A lower bound worked in full for HOB⁺ with B–O–H at 135°, (3e, 3o)

The model geometry is linear, with these bond lengths in Å: B–O 1.22; O–H 0.97. From there the angle B–O–H is set to 135°. H is the Coulomb Hamiltonian of 3 electrons in the 3 natural orbitals of a ²A′ CASSCF/def2-SVP solution, with 5 inner orbitals (5 a′) kept full.

Orbitals (Cs labels; main atomic weights):
1 (a″): π(B–O); O 2p 83%, B 2p 16%
2 (a′): on B; B 2s 61%, B 2p 37%
3 (a″): π*(B–O); B 2p 64%, O 2p 13%, non-valence 23%

With E_pq = Σ_σ a†_pσ a_qσ, and leaving out the constant energy of the nuclei and inner orbitals, H = Σ h_pq E_pq + ½ Σ (pq|rs)(E_pq E_rs − δ_qr E_ps). The integrals below, rounded to whole millihartrees (mEh), define this finite model, whose lower bounds say nothing about the continuum. Those not related to them by permutation symmetry are zero.
h₁₁ = −1906, h₂₂ = −1441, h₃₃ = −1147, h₁₃ = 149
(11|11) = 683, (22|22) = 584, (33|33) = 571, (11|22) = 320, (11|33) = 588, (22|33) = 390
(12|12) = 8, (13|13) = 162, (23|23) = 34
(11|13) = −180, (12|23) = 14, (13|22) = 47, (13|33) = −112

Enclose its lowest doublet energy E by a trial state and a certificate short enough to check.

Energy bounds are rounded outwards (lower ones down, upper ones up), and floors on eigenvalues and the certificate's constant are rounded down. Gaps come from the printed energies.

The determinant Φ with occupations |210⟩ has E₀ = 2h₁₁ + h₂₂ + (11|11) + 2(11|22) − (12|12) = −3938. These orthogonal functions have its spin:
E₃₁²Φ/2, with coupling to Φ (13|13) = 162, lies −2h₁₁ + 2h₃₃ − (11|11) + (33|33) − 2(11|22) + 2(22|33) + (12|12) − (23|23) = 1520 above it
E₃₂E₂₁Φ, with squared norm 2 and coupling to Φ h₁₃ + (11|13) + (12|23) + (13|22) = 30
On Φ and these, H − E₀ has the lower triangle [0; 162, 1520; 30, 56, 1382]. The coefficients 1, −0.1, −0.02 give E ≤ −3938 − 17.6232/1.0108 ≤ −3955.43. Full CI, which is numerically exact, gives E ≤ −3955.648, so the correlation energy E₀ − E is 17.648 mEh.

On 3 electrons, H is a sum over pairs of K = (h + h′)/2 + v, where h and h′ act on the pair's two electrons and v is their repulsion. A doublet has on average 1.5 singlet and 1.5 triplet pairs. Each costs at least K's lowest eigenvalue for its spin (the D condition). The normalized pair 11 has 2×(−1906)/2 + 683 = −1223.0, and 12 has (−1906 − 1441)/2 + 320 ± 8. Here are K's blocks, as rounded lower triangles, each with a floor on its eigenvalues that was proved by exact elimination.
Singlet 11, 13, 22, 33: [−1223.0; −149.2, −776.5; 8.0, 19.8, −857.0; 162.0, −53.0, 34.0, −576.0] ≥ −1296.1
Singlet 12, 23: [−1345.5; 135.5, −870.0] ≥ −1381.5
Triplet 12, 23: [−1361.5; −107.5, −938.0] ≥ −1387.3
Triplet 13: −1100.5
So E ≥ −1.5×1381.5 − 1.5×1387.3 = −4153.2, a gap of 1119% of the correlation energy.

Holes give the Q condition. The full shell has the Fock elements F₁₁ = −1906 + 683 + 2×320 − 8 + 2×588 − 162 = 423, F₂₂ = −1441 + 584 + 2×320 − 8 + 2×390 − 34 = 521, F₃₃ = −1147 + 571 + 2×588 − 162 + 2×390 − 34 = 1184 and F₁₃ = −63, and the energy tr(h + F) = −2366. Its 3 holes have −F for h and the same repulsion, and form 1.5 singlet and 1.5 triplet pairs.
Singlet 11, 13, 22, 33: [260.0; −210.0, −53.5; 8.0, 19.8, 63.0; 162.0, −113.8, 34.0, −613.0] ≥ −654.2
Singlet 12, 23: [−144.0; 92.5, −428.5] ≥ −456.0
Triplet 12, 23: [−160.0; −64.5, −496.5] ≥ −508.5
Triplet 13: −377.5
So E ≥ −2366 − 1.5×654.2 − 1.5×508.5 ≥ −4110.1, a gap of 875%.

Subtracting squares first does better. Let γ_pq = ⟨E_pq⟩ and Γ_pq,rs = Σ_στ ⟨a†_pσ a†_qτ a_sτ a_rσ⟩ = Γ_qp,sr = Γ_rs,pq in a real state, so that ⟨H⟩ = Σ h_pq γ_pq + ½ Σ (pr|qs) Γ_pq,rs. ‖B‖² is ⟨B†B⟩ summed over any spin components, P†_pq = a†_p↑a†_q↓ + a†_q↑a†_p↓ (one term if p = q), and σ_pq = a†_p σ a_q with Pauli's matrices.
s₁ = ‖P†₁₁ − 0.58P†₁₃ + 0.11P†₃₃‖² = 1.6849 − 1.3364γ₁₁ − 0.3485γ₃₃ + 1.2876γ₁₃ + 0.5Γ₁₁,₁₁ + 0.3364Γ₁₃,₁₃ + 0.3364Γ₁₃,₃₁ + 0.00605Γ₃₃,₃₃ − 1.16Γ₁₁,₁₃ + 0.11Γ₁₁,₃₃ − 0.1276Γ₁₃,₃₃
s₂ = ‖σ₁₃ − 0.11σ₃₁ − 0.04σ₂₂‖² = 0.0363γ₁₁ + 0.0048γ₂₂ + 3γ₃₃ − 2.0242Γ₁₃,₁₃ − 1.0121Γ₁₃,₃₁ − 0.0048Γ₂₂,₂₂ + 0.66Γ₁₁,₃₃ + 0.1424Γ₁₂,₂₃ + 0.0712Γ₁₂,₃₂

In ⟨H⟩ − 356.1s₁ − 156.6s₂, these coefficients change:
constant: −1.6849×356.1 ≥ −600
γ₁₁: −1906 + 1.3364×356.1 − 0.0363×156.6 ≈ −1435.79
γ₂₂: −1441 − 0.0048×156.6 ≈ −1441.75
γ₃₃: −1147 + 0.3485×356.1 − 3×156.6 ≈ −1492.7
γ₁₃: 298 − 1.2876×356.1 ≈ −160.51
Γ₁₁,₁₁: 341.5 − 0.5×356.1 = 163.45
Γ₁₃,₁₃: 588 − 0.3364×356.1 + 2.0242×156.6 ≈ 785.2
Γ₁₃,₃₁: 162 − 0.3364×356.1 + 1.0121×156.6 ≈ 200.7
Γ₂₂,₂₂: 292 + 0.0048×156.6 ≈ 292.75
Γ₃₃,₃₃: 285.5 − 0.00605×356.1 ≈ 283.35
Γ₁₁,₁₃: −360 + 1.16×356.1 ≈ 53.08
Γ₁₁,₃₃: 162 − 0.11×356.1 − 0.66×156.6 ≈ 19.47
Γ₁₂,₂₃: 28 − 0.1424×156.6 ≈ 5.7
Γ₁₂,₃₂: 94 − 0.0712×156.6 ≈ 82.85
Γ₁₃,₃₃: −224 + 0.1276×356.1 ≈ −178.56
Sharing each, unrounded, among its equal moments gives new integrals, and a new K.
Singlet 11, 13, 22, 33: [−1108.89; −19.22, −478.35; 8.00, 19.80, −856.25; 19.47, −183.01, 34.00, −926.01] ≥ −1111.03
Singlet 12, 23: [−1110.77; 4.15, −1043.23] ≥ −1111.03
Triplet 12, 23: [−1126.77; 1.55, −1111.23] ≥ −1126.93
Triplet 13: at least −879.76
So E ≥ −600 − 1.5×1111.03 − 1.5×1126.93 = −3956.94, a gap of 7.3%, and with the short trial state −3956.94 ≤ E ≤ −3955.43.

What each square buys, with the weights optimized afresh each time:
square | E ≥ with those up to it | E ≥ with all but it
s₁ | −3968.8 | −4153.0
s₂ | −3957.0 | −3968.8

A semidefinite program over all squares of aa, a†a† and a†a (DQG) certifies −3956.026 (a gap of 2.1%, in 0.06 s). Adding T1 and T2′, the sums of two squares of cubic operators whose three-electron terms cancel, gives −3955.649 (exact but for rounding).